Certified bond orders and spin densities of a seven-site cluster with 13 bonds in the Hubbard model

The seven sites have one orbital each, and the 13 bonds are 1–2–3–4–5, 6–7, 1–3, 1–4, 1–5, 1–6, 1–7, 2–4, 2–6 and 3–6. The Hamiltonian is H = −t Σ hᵢⱼ + U Σ nᵢ↑nᵢ↓, where hᵢⱼ = Σσ (c†ᵢσ cⱼσ + h.c.) hops along a bond. Here t = 1 and U = 4, so energies are in units of t.

Consider the lowest state of this finite lattice model with five electrons and total spin S = Sᶻ = 1/2, or the equal mixture if there are several. We bound its expectation values of 12 local operators X, such as h₂₃, Sᶻ₅, n₂↑n₂↓ and S₄·S₅. A bond's order is ⟨hᵢⱼ⟩/2.

Bounds are rounded outwards (lower ones down, upper ones up). Ratios and percentages come from the printed numbers.

The one-electron levels are −4.051, −1, −0.483, 1 (twice), 1.534 and 2, so five free electrons leave an open shell, with one in the orbital at −0.483. Site by site, the frontier orbital is (0.29, −0.42, −0.42, −0.04, 0.53, −0.04, 0.53) at −0.483. A Lanczos vector of spin 1/2 over 735 determinants shows that the lowest doublet has ⟨H⟩ ≤ −8.2020, against −7.5703 for the best determinant found, a correlation energy of 0.6317. So that doublet's ⟨X⟩ lies between the least and greatest values over all moments that obey its ceiling on ⟨H⟩, make ⟨A†B⟩ a positive semidefinite matrix, and have ⟨A†Z⟩ = 0 for Z = Σnᵢ − 5 and the total Sᶻ − 1/2 and S⁺. They are also invariant under the four permutations of the sites that preserve H. A and B run over 1, cᵢσ, nᵢ, nᵢ↑nᵢ↓, cᵢ↑cᵢ↓ and the spins Sᵢ and the families below, together with adjoints, spin-rotated images and i ↔ j.

level | added | moments | ⟨H⟩ ≥ | room under the ceiling | room/correlation energy | seconds for all X
1 | nᵢ↓cᵢ↑ on the 7 sites | 187 | −8.8026 | 0.6006 | 95% | 1.8
2 | Sᶻᵢcⱼ↑ + S⁻ᵢcⱼ↓ on the 13 bonds | 545 | −8.3997 | 0.1977 | 31% | 10
3 | Sᶻᵢcₖ↑ + S⁻ᵢcₖ↓ on the 8 pairs i, k two bonds apart; nᵢcⱼ↑ on the 13 bonds; c†ᵢσ cⱼσ′ and cᵢσ cⱼσ′ on the 13 bonds | 1688 | −8.2610 | 0.0590 | 9.3% | 120
4 | stationarity conditions, ⟨[H, A†B]⟩ = 0, true of any eigenstate, for A and B of the form cᵢ↑ or nᵢ↓cᵢ↑ | 1712 | −8.2569 | 0.0549 | 8.7% | 110

Each end of each interval on ⟨X⟩ has its own verified certificate.

X | free electrons | level 1 | level 2 | level 3 | level 4 | symmetry-averaged trial state
h₁₂ | 0.600 | [−0.07, 1.05] | [0.22, 0.90] | [0.435, 0.787] | [0.507, 0.695] | 0.636
h₁₄ | 0.758 | [0.17, 1.06] | [0.44, 0.91] | [0.579, 0.816] | [0.638, 0.751] | 0.712
h₁₅ | 0.755 | [0.17, 1.21] | [0.42, 1.02] | [0.535, 0.830] | [0.617, 0.773] | 0.670
h₂₃ | 1.053 | [0.10, 1.58] | [0.67, 1.36] | [0.907, 1.219] | [0.962, 1.145] | 1.082
h₂₄ | 0.677 | [0.25, 0.93] | [0.44, 0.82] | [0.527, 0.732] | [0.586, 0.681] | 0.625
h₂₃ − h₂₄ | 0.376 | [−0.61, 1.15] | [−0.01, 0.80] | [0.249, 0.626] | [0.321, 0.529] | 0.457
Sᶻ₄ | 0.001 | [−0.21, 0.30] | [−0.19, 0.20] | [−0.086, 0.042] | [−0.078, 0.031] | −0.064
Sᶻ₅ | 0.140 | [−0.12, 0.35] | [−0.01, 0.33] | [0.117, 0.257] | [0.140, 0.239] | 0.206
n₂↑n₂↓ | 0.062 | [0.000, 0.131] | [0.007, 0.083] | [0.0182, 0.0598] | [0.0323, 0.0454] | 0.0370
n₄↑n₄↓ | 0.160 | [0.000, 0.171] | [0.016, 0.132] | [0.0390, 0.1050] | [0.0550, 0.0811] | 0.0729
S₁·S₅ | −0.044 | [−0.60, 0.57] | [−0.22, 0.05] | [−0.109, 0.007] | [−0.097, −0.008] | −0.036
S₄·S₅ | −0.158 | [−0.57, 0.57] | [−0.38, −0.02] | [−0.324, −0.159] | [−0.303, −0.173] | −0.263

Level 3 proves that ⟨h₂₃⟩ > ⟨h₂₄⟩, that the interaction lowers ⟨n₂↑n₂↓⟩ and that the interaction lowers ⟨S₄·S₅⟩. No level proves that the spin density on site 4 is negative, as in the trial state. Subtracting level 4's intervals of h₂₃ and h₂₄ would give [0.281, 0.559], 1.34 times as wide as bounding the difference itself. Stationarity narrows the intervals by 15% for Sᶻ₄ up to 69% for n₂↑n₂↓.

A worse trial state raises the ceiling. At level 3 the interval for h₂₄ then grows like this:

ceiling raised by | room | interval | width/√room
0 | 0.0590 | [0.527, 0.732] | 0.84
0.06 | 0.1190 | [0.479, 0.769] | 0.84
0.2 | 0.2590 | [0.398, 0.823] | 0.84
0.9 | 0.9590 | [0.148, 0.946] | 0.81

From the first row to the third, the width goes as the room to the power 0.49, near the ½ expected if the least energy at fixed ⟨X⟩ is quadratic in ⟨X⟩.